Lowest level of a polyomino of 19 squares with free and hard walls

· · · A B ·
· · C D E F
· G H I J K
· L M N O ·
P Q R S · ·

In the union of these 19 unit squares, a particle has the energy ∫|∇ψ|² + ∮αψ², so that ∂ψ/∂n + αψ = 0 on the boundary. Here α = ∞ (hard, ψ = 0) along the top of C; and α = 0 (free, or Neumann) on every other wall. Bound the lowest eigenvalue λ, in the continuum. Where is the coarse lower bound's slack?

Bounds are rounded outwards (lower ones down, upper ones up). Gaps come from the printed bounds.

Along a straight run of squares, the energy per unit probability is at least the lowest level of an interval with the same length and end coefficients.

direction | runs | length | α at the ends | level ≥
along x | AB | 2 | 0, 0 | 0
along x | CDEF, LMNO, PQRS | 4 | 0, 0 | 0
along x | GHIJK | 5 | 0, 0 | 0
along y | ADINS | 5 | 0, 0 | 0
along y | BEJO | 4 | 0, 0 | 0
along y | CHMR | 4 | 0, ∞ | 0.1542
along y | FK | 2 | 0, 0 | 0
along y | GLQ | 3 | 0, 0 | 0
along y | P | 1 | 0, 0 | 0

No square's two runs are cheaper than A's, so slicing gives only λ ≥ 0.

From above, try a piecewise bilinear ψ with these corner values:

 ·  ·  ·  5  6  8  ·
 ·  ·  0  0  7  9 11
 · 12  9  8  9 11 11
 · 13 13 12 12 12 11
17 16 15 14 14 13  ·
17 17 16 15 15  ·  ·

Summed over A to S, ∫|∇ψ|² = (156 + 30 + 436 + 282 + 48 + 16 + 60 + 102 + 76 + 34 + 4 + 40 + 30 + 24 + 16 + 4 + 12 + 12 + 6)/6 = 694/3 and ∫ψ² = (798 + 2040 + 868 + 1428 + 2940 + 3976 + 4998 + 4020 + 3820 + 4372 + 4558 + 7330 + 6576 + 6096 + 5860 + 10102 + 9222 + 8106 + 7572)/36 = 47341/18. So λ ≤ 4164/47341 ≤ 0.08796.

Hersch's method gives each shared edge its own number p, and adds p∫ψ² over that edge to the energy on one side and −p∫ψ² on the other, which changes nothing in total. Each square then separates into intervals with these Robin coefficients at their ends (α at walls), and λ is at least the lowest square's level. The table gives each interval's two coefficients and its ground state, with rounded constants and coordinates measured within the square, and adds up the exact levels, each rounded down.

square | x ends: ground state | y ends: ground state | level ≥
A | (0, −0.11): cosh(0.338x) | (0.17, 0): cos(0.401(1−y)) | −0.1142 + 0.1607 = 0.0465
B | (0.11, 0): cos(0.326(1−x)) | (−0.05, 0): cosh(0.225(1−y)) | 0.1060 − 0.0509 = 0.0551
C | (0, −0.81): cosh(1.04x) | (−0.59, ∞): sin(1.06(1−y)) | −1.0834 + 1.1338 = 0.0504
D | (0.81, −0.12): cos(0.692x − 0.86) | (−0.24, −0.17): cosh(0.653(1−y) − 0.27) | 0.4789 − 0.4259 = 0.0530
E | (0.12, −0.07): cos(0.202x − 0.54) | (−0.04, 0.05): cos(0.0893y + 0.42) | 0.0409 + 0.0079 = 0.0488
F | (0.07, 0): cos(0.262(1−x)) | (−0.02, 0): cosh(0.142(1−y)) | 0.0683 − 0.0202 = 0.0481
G | (0, 0.18): cos(0.412x) | (−0.11, 0): cosh(0.338(1−y)) | 0.1697 − 0.1142 = 0.0555
H | (−0.18, −0.08): cosh(0.518(1−x) − 0.16) | (−0.14, 0.59): cos(0.564y + 0.24) | −0.2685 + 0.3185 = 0.0500
I | (0.08, −0.1): cosh(0.168x + 0.52) | (−0.13, 0.24): cos(0.276y + 0.44) | −0.0282 + 0.0759 = 0.0477
J | (0.1, −0.03): cos(0.256x − 0.37) | (−0.05, 0.04): cosh(0.110(1−y) + 0.38) | 0.0654 − 0.0121 = 0.0533
K | (0.03, 0): cos(0.172(1−x)) | (0, 0.02): cos(0.141y) | 0.0297 + 0.0198 = 0.0495
L | (0, 0.03): cos(0.172x) | (−0.08, 0.11): cos(0.145y + 0.50) | 0.0297 + 0.0209 = 0.0506
M | (−0.03, 0.01): cosh(0.143(1−x) + 0.070) | (−0.06, 0.14): cos(0.264y + 0.22) | −0.0205 + 0.0697 = 0.0492
N | (−0.01, 0): cosh(0.100(1−x)) | (−0.06, 0.13): cos(0.247y + 0.24) | −0.0101 + 0.0607 = 0.0506
O | (0, 0): 1 | (0, 0.05): cos(0.222y) | 0.0491
P | (0, 0.05): cos(0.222x) | (0, 0): 1 | 0.0491
Q | (−0.05, 0.02): cosh(0.177(1−x) + 0.11) | (0, 0.08): cos(0.279y) | −0.0314 + 0.0779 = 0.0465
R | (−0.02, 0.01): cosh(0.101(1−x) + 0.099) | (0, 0.06): cos(0.243y) | −0.0103 + 0.0588 = 0.0485
S | (−0.01, 0): cosh(0.100(1−x)) | (0, 0.06): cos(0.243y) | −0.0101 + 0.0588 = 0.0487

Hence λ ≥ 0.0465, set by A and Q. Subdividing tightens this. Each row below uses the optimal p on its grid for the lower bound, and Rayleigh–Ritz with piecewise biquadratic functions for the upper one. Graded parts grow as 1:3:5:… from both ends.

parts per side | numbers p | functions | lower | upper | gap/upper | time
1 | 27 | 96 | 0.0499 | 0.0762 | 35% | 9 ms
2 equal | 130 | 344 | 0.0570 | 0.0732 | 22% | 20 ms
4 graded | 564 | 1296 | 0.0631 | 0.0704 | 10% | 60 ms
8 graded | 2344 | 5024 | 0.0662 | 0.0692 | 4.3% | 0.2 s
16 graded | 9552 | 19776 | 0.0675 | 0.0688 | 1.9% | 1.1 s

With undivided squares, the best p makes all 19 levels equal, and their Lagrange multipliers act as probabilities. On the best trial state the 19 inequalities have a total slack of 0.0688 − 0.0499 ≈ 0.019. The shares, uncertified, are:

square | multiplier | trial probability | slack
P | 7.7% | 9.2% | 0.2%
Q | 7.2% | 8.4% | 0.1%
R | 6.8% | 7.7% | 0.2%
S | 6.6% | 7.4% | 0.2%
L | 6.2% | 7.0% | 0.6%
M | 6.0% | 6.5% | 0.7%
N | 5.9% | 6.2% | 0.4%
O | 5.8% | 6.0% | 0.6%
G | 5.2% | 5.3% | 4.0%
K | 5.7% | 5.3% | 0.3%
J | 5.3% | 5.0% | 1.6%
F | 5.5% | 4.8% | 0.6%
I | 4.5% | 4.4% | 2.2%
H | 4.2% | 4.2% | 1.6%
E | 4.8% | 3.9% | 2.2%
B | 4.4% | 3.2% | 1.3%
D | 3.3% | 2.4% | 36.7%
A | 3.8% | 2.1% | 27.3%
C | 1.1% | 1.0% | 19.2%